Nucleation of superconductivity at a surface in a stepped magnetic field

The linearized Ginzburg–Landau operator H = −∂²/∂x² + (−i∂/∂y − A(x))² + V(x) acts in the continuum half-plane, with ∂ψ/∂x = 0 at x = 0. The field B = A′ is 0 for 0 < x < 0.5, 0 for 0.5 < x < 1 and 1 for x > 1, and A(0) = 0. V is −0.5 for 0.5 < x < 1, and otherwise 0. Enclose E, the bottom of the spectrum.

Bounds are rounded outwards (lower ones down, upper ones up), and the least values of G and the parabolas' minima are rounded down. Gaps come from the printed numbers.

Here A = 0, 0 and x − 1 in turn. For ψ = e^(iky)f(x), the potential for f is (A − k)² + V, with lowest level E(k).

From above, take f = 15 − 2x − x² on 0 < x < 3, and 0 elsewhere.
x | ∫f² | ∫f′² | ∫Af² | ∫A²f²
0 to 0.5 | 49913/480 | 19/6 | 0 | 0
0.5 to 1 | 40103/480 | 37/6 | 0 | 0
1 to 3 | 1696/15 | 224/3 | 928/15 | 5504/105
The best k is ⟨A⟩ ≈ 0.2058, with energy 0.2794 + 0.1744 − 0.0424 − 0.1390 (the last from V), so E ≤ 0.273.

At k = 0.2, for any continuous F, expanding ∫(f′ + Ff)² ≥ 0 bounds E(k) by the least of G = F′ − F² + (A − 0.2)² + V.
x | F | G | least
0 to 0.25 | 0.12x | 0.16 − 0.0144x² | 0.159
0.25 to 0.5 | 0.12x | 0.16 − 0.0144x² | 0.156
0.5 to 0.75 | −0.28 + 0.68x | 0.1416 + 0.3808x − 0.4624x² | 0.167
0.75 to 1 | −0.37 + 0.8x | 0.2031 + 0.592x − 0.64x² | 0.155
1 to 1.25 | −0.01 + 0.44x | 1.8799 − 2.3912x + 0.8064x² | 0.150
1.25 to 1.5 | −0.11 + 0.52x | 1.9479 − 2.2856x + 0.7296x² | 0.161
1.5 to 1.75 | −0.11 + 0.52x | 1.9479 − 2.2856x + 0.7296x² | 0.157
1.75 to 2 | −0.11 + 0.52x | 1.9479 − 2.2856x + 0.7296x² | 0.182
above 2 | −0.87 + 0.9x | 1.5831 − 0.834x + 0.19x² | 0.667
The boundary term has the right sign, as F(0) = 0 ≥ 0, so E(0.2) ≥ 0.150, against an uncertified estimate of 0.213.

Outside −2.5 ≤ k ≤ 2.5, |A − k| ≥ 2.5 for 0 ≤ x ≤ 1. Any zero of A − k then has 2.5 magnetic lengths of uniform field on each side. Cut out with Neumann ends, that oscillator starts above 0.98|B|, and the potential is higher everywhere else, so E(k) ≥ 0.98. In between, E(k) − k² is a minimum of functions linear in k, so it's concave and lies above its chords. Fine step potentials bound E(k) at each node:
k | E(k) ≥ | parabola below E back to the last node (rounded) | its minimum
−2.5 | 6.840 | – | –
0.1 | 0.215 | k² − 0.1481k + 0.2198 | 0.214 at 0.07
0.3 | 0.226 | k² − 0.3450k + 0.2395 | 0.209 at 0.17
1 | 0.663 | k² − 0.6757k + 0.3387 | 0.224 at 0.34
2.5 | 0.999 | k² − 3.2760k + 2.9390 | 0.255 at 1.64
The weakest stretch, 0.1 to 0.3, gives E ≥ 0.209.

Finite elements at k = 0.163 give E ≤ 0.211772. Adding nodes where the bound is weakest, with each E(k) bounded to five places:
nodes | weakest k | lower | gap/max abs(B) | seconds
2 | 0.58 | −2.7 | 2.9 | 0.4
4 | 0.30 | 0.174 | 0.038 | 0.7
7 | 0.18 | 0.211744 | 2.8e-5 | 1
With 7 nodes, the parabolas stay above the unrounded upper bound outside [0.1, 0.3], so any minimizing k lies there.

At k = 0.163, ⟨x⟩ ≈ 0.81, ⟨(A − k)²⟩ ≈ 0.107 and E″ ≈ 1.7, and the regions hold 0.3559, 0.3109 and 0.3332 of the state (uncertified). The band dips at least 0.788 below the bulk Landau level 1.